Ground-state bootstrap of a star of quartic oscillators

On the whole of ℝ⁴, with ħ = 1, H = ½(p_x² + p_y² + p_z² + p_w²) + V and
  V = 0.5(x⁴ + y⁴ + z⁴ + w⁴) + 3[(x − w)² + (x − z)²] − 0.25xy.
Bound the ground energy E₀ on both sides.

Bounds, including derived ones, are rounded outwards (lower ones down, upper ones up). Widths and growth factors come from the printed numbers, and keep two significant digits.

Expanded, V = 0.5x⁴ + 0.5y⁴ + 0.5z⁴ + 0.5w⁴ + 6x² − 0.25xy − 6xz − 6xw + 3z² + 3w². The ground state is invariant under (x, y, z, w) → (−x, −y, −z, −w) and (z, w) → (w, z). The partial derivatives of V are
  V_x = 2x³ + 12x − 0.25y − 6z − 6w
  V_y = 2y³ − 0.25x
  V_z = 2z³ − 6x + 6z
  V_w = 2w³ − 6x + 6w
Stationarity, ⟨[H, O]⟩ = 0, gives
  O = xp_x: ⟨p_x²⟩ = 2⟨x⁴⟩ + 12⟨x²⟩ − 0.25⟨xy⟩ − 6⟨xz⟩ − 6⟨xw⟩
  O = yp_y: ⟨p_y²⟩ = 2⟨y⁴⟩ − 0.25⟨xy⟩
  O = zp_z: ⟨p_z²⟩ = 2⟨z⁴⟩ − 6⟨xz⟩ + 6⟨z²⟩
  O = xp_y − yp_x: −2⟨x³y⟩ + 2⟨xy³⟩ − 0.25⟨x²⟩ − 12⟨xy⟩ + 0.25⟨y²⟩ + 6⟨yz⟩ + 6⟨yw⟩ = 0
  O = xp_z − zp_x: −2⟨x³z⟩ + 2⟨xz³⟩ − 6⟨x²⟩ − 6⟨xz⟩ + 0.25⟨yz⟩ + 6⟨z²⟩ + 6⟨zw⟩ = 0
  O = xp_w − wp_x: −2⟨x³w⟩ + 2⟨xw³⟩ − 6⟨x²⟩ − 6⟨xw⟩ + 0.25⟨yw⟩ + 6⟨zw⟩ + 6⟨w²⟩ = 0
So E₀ = ⟨ε⟩, with ε = 1.5x⁴ + 1.5y⁴ + 1.5z⁴ + 1.5w⁴ + 12x² − 0.5xy − 12xz − 12xw + 6z² + 6w².

Every state has ⟨O†O⟩ ≥ 0, and the ground state also has ⟨O†[H, O]⟩ ≥ 0, as O cannot lower its energy. For O = ∂_x + W, with a polynomial W, these are ⟨P⟩ ≥ 0 and ⟨N⟩ ≥ 0, where
  P = xV_x + W² − W_x, N = ½V_xx − 2WV_x + 0.5|∇W|², and likewise in the other variables.

From below:
  O = ∂_x + 3.1x − 0.08y − 1.2z − 1.2w: P₁ = 2x⁴ + 21.61x² − 0.746xy − 13.44xz − 13.44xw + 0.0064y² + 0.192yz + 0.192yw + 1.44z² + 2.88zw + 1.44w² − 3.1
  O = ∂_y − 0.08x + 0.98y − 0.03z − 0.03w: P₂ = 2y⁴ + 0.0064x² − 0.4068xy + 0.0048xz + 0.0048xw + 0.9604y² − 0.0588yz − 0.0588yw + 0.0009z² + 0.0018zw + 0.0009w² − 0.98
  O = ∂_z − 1.2x − 0.03y + 2.2z − 0.3w: P₃ = 2z⁴ + 1.44x² + 0.072xy − 11.28xz + 0.72xw + 0.0009y² − 0.132yz + 0.018yw + 10.84z² − 1.32zw + 0.09w² − 2.2
  O = ∂_w − 1.2x − 0.03y − 0.3z + 2.2w: P₄ = 2w⁴ + 1.44x² + 0.072xy + 0.72xz − 11.28xw + 0.0009y² + 0.018yz − 0.132yw + 0.09z² − 1.32zw + 10.84w² − 2.2
  ε − 0.5P₁ − 0.5P₂ − 0.5P₃ − 0.5P₄ = 0.5x⁴ + 0.5y⁴ + 0.5z⁴ + 0.5w⁴ − 0.2482x² + 0.0044xy − 0.0024xz − 0.0024xw − 0.4843y² − 0.0096yz − 0.0096yw − 0.18545z² − 0.1209zw − 0.18545w² + 4.24
This is 4.01 plus a sum of squares, whose exact Gram matrix has size 11.
Hence E₀ ≥ 4.01.

From above:
  O = ∂_x + 3.9x − 0.015y − 0.197z − 0.197w: N₅ = −15.6x⁴ + 0.06x³y + 0.788x³z + 0.788x³w − 90.6x² + 2.31xy + 51.528xz + 51.528xw − 0.0075y² − 0.2785yz − 0.2785yw − 2.364z² − 4.728zw − 2.364w² + 13.6439215
  O = ∂_y − 0.015x + 2.09y + 0.005z + 0.005w: N₆ = 0.06xy³ − 8.36y⁴ − 0.02y³z − 0.02y³w − 0.0075x² + 1.045xy + 0.0025xz + 0.0025xw + 3y² + 2.1841875
  O = ∂_z − 0.197x + 0.005y + 3.07z + 0.172w: N₇ = 0.788xz³ − 0.02yz³ − 12.28z⁴ − 0.688z³w − 2.364x² + 0.06xy + 39.204xz + 2.064xw − 0.06yz − 33.84z² − 2.064zw + 7.746659
  O = ∂_w − 0.197x + 0.005y + 0.172z + 3.07w: N₈ = 0.788xw³ − 0.02yw³ − 0.688zw³ − 12.28w⁴ − 2.364x² + 0.06xy + 2.064xz + 39.204xw − 0.06yw − 2.064zw − 33.84w² + 7.746659
  −ε − 0.13N₅ − 0.24N₆ − 0.17N₇ − 0.17N₈ = 0.528x⁴ − 0.0078x³y − 0.10244x³z − 0.10244x³w − 0.0144xy³ − 0.13396xz³ − 0.13396xw³ + 0.5064y⁴ + 0.0048y³z + 0.0048y³w + 0.0034yz³ + 0.0034yw³ + 0.5876z⁴ + 0.11696z³w + 0.11696zw³ + 0.5876w⁴ + 0.58356x² − 0.0715xy − 1.7148xz − 1.7148xw − 0.719025y² + 0.046405yz + 0.046405yw + 0.06012z² + 1.3164zw + 0.06012w² − 4.931778855
This is −5.72 plus a sum of squares, whose exact Gram blocks have sizes 11 and 3.
Hence E₀ ≤ 5.72.

Give weight 1 to x, y, z and w and weight 2 to each momentum. Both conditions, for all O up to a total weight, and stationarity, for products of two such O, form a semidefinite program in the moments. Its least and greatest ⟨H⟩ bound E₀, and its duals are checked exactly. The width between the bounds is relative to the zero-point energy, E₀ − min V ≈ 4.44.

constraints | free moments | lower | upper | width | seconds
⟨V⟩ with position moments only | 29 | −0.0092 | none | — | 0.03
weight 2, without ⟨O†[H, O]⟩ ≥ 0 | 26 | 4.06 | none | — | 0.06
weight 2 (19 operators) | 26 | 4.06 | 5.05 | 0.22 | 0.07
weight 3 (55 operators) | 88 | 4.4295 | 4.462 | 0.0073 | 0.6
weight 4 (140 operators) | 228 | 4.431775 | 4.43216 | 8.7×10⁻⁵ | 21

Trial states give E₀ ≤ 4.86 (Hartree product) and E₀ ≤ 4.431786 (15 oscillator states a variable). The bootstrap's upper bound passes the first at weight 3.

With constraints left out at weight 3, each bound's distance from the opposite end of the best interval, [4.431775, 4.431786], grows by the factor in brackets:

restriction | lower | upper
no O above weight 2 mixes variables | 4.4245 (×3.2) | 4.477 (×1.5)
⟨O†[H, O]⟩ ≥ 0 only to weight 2, stationarity kept | 4.06 (×160) | 5.05 (×20)
⟨O†O⟩ only to weight 2 | 4.06 (×160) | 5.05 (×20)
no O of weight 3 acts on x | 4.401 (×13) | 4.483 (×1.7)
no O of weight 3 acts on y | 4.27 (×71) | 4.70 (×8.9)

The same constraints bound other means. The further columns are uncertified.

mean of | certified at weight 3 | a loose optimum at weight 2, without ⟨O†[H, O]⟩ ≥ 0 | Hartree product state
x² | [0.2170, 0.2226] | 0.29 | 0.14
y² | [0.347, 0.369] | 0.50 | 0.36
z² | [0.2491, 0.2550] | 0.33 | 0.19
xy | [0.007, 0.019] | 0.034 | 0 within 10⁻⁴
zw | [0.0663, 0.0719] | 0.13 | 0 within 10⁻⁴
yw | [0.003, 0.015] | 0.028 | 0 within 10⁻⁴
x⁴ | [0.1381, 0.1442] | 0.085 | 0.058
p_x² | [1.6551, 1.6601] | 1.57 | 1.79

The covariance of x and y is in [0.007, 0.019], so they are correlated. O = x + 0.43y + 0.94z + 0.94w − 0.06x³ − 0.01x²y has zero mean, ⟨O[H, O]⟩ ≤ 1.4382 and ⟨O²⟩ ≥ 1.2129, so E₁ − E₀ ≤ 1.186 (diagonalization gives 1.143). The variance of z is at least 0.249, so the dipole sum rule makes its polarizability at least 4 × 0.249² ≥ 0.248.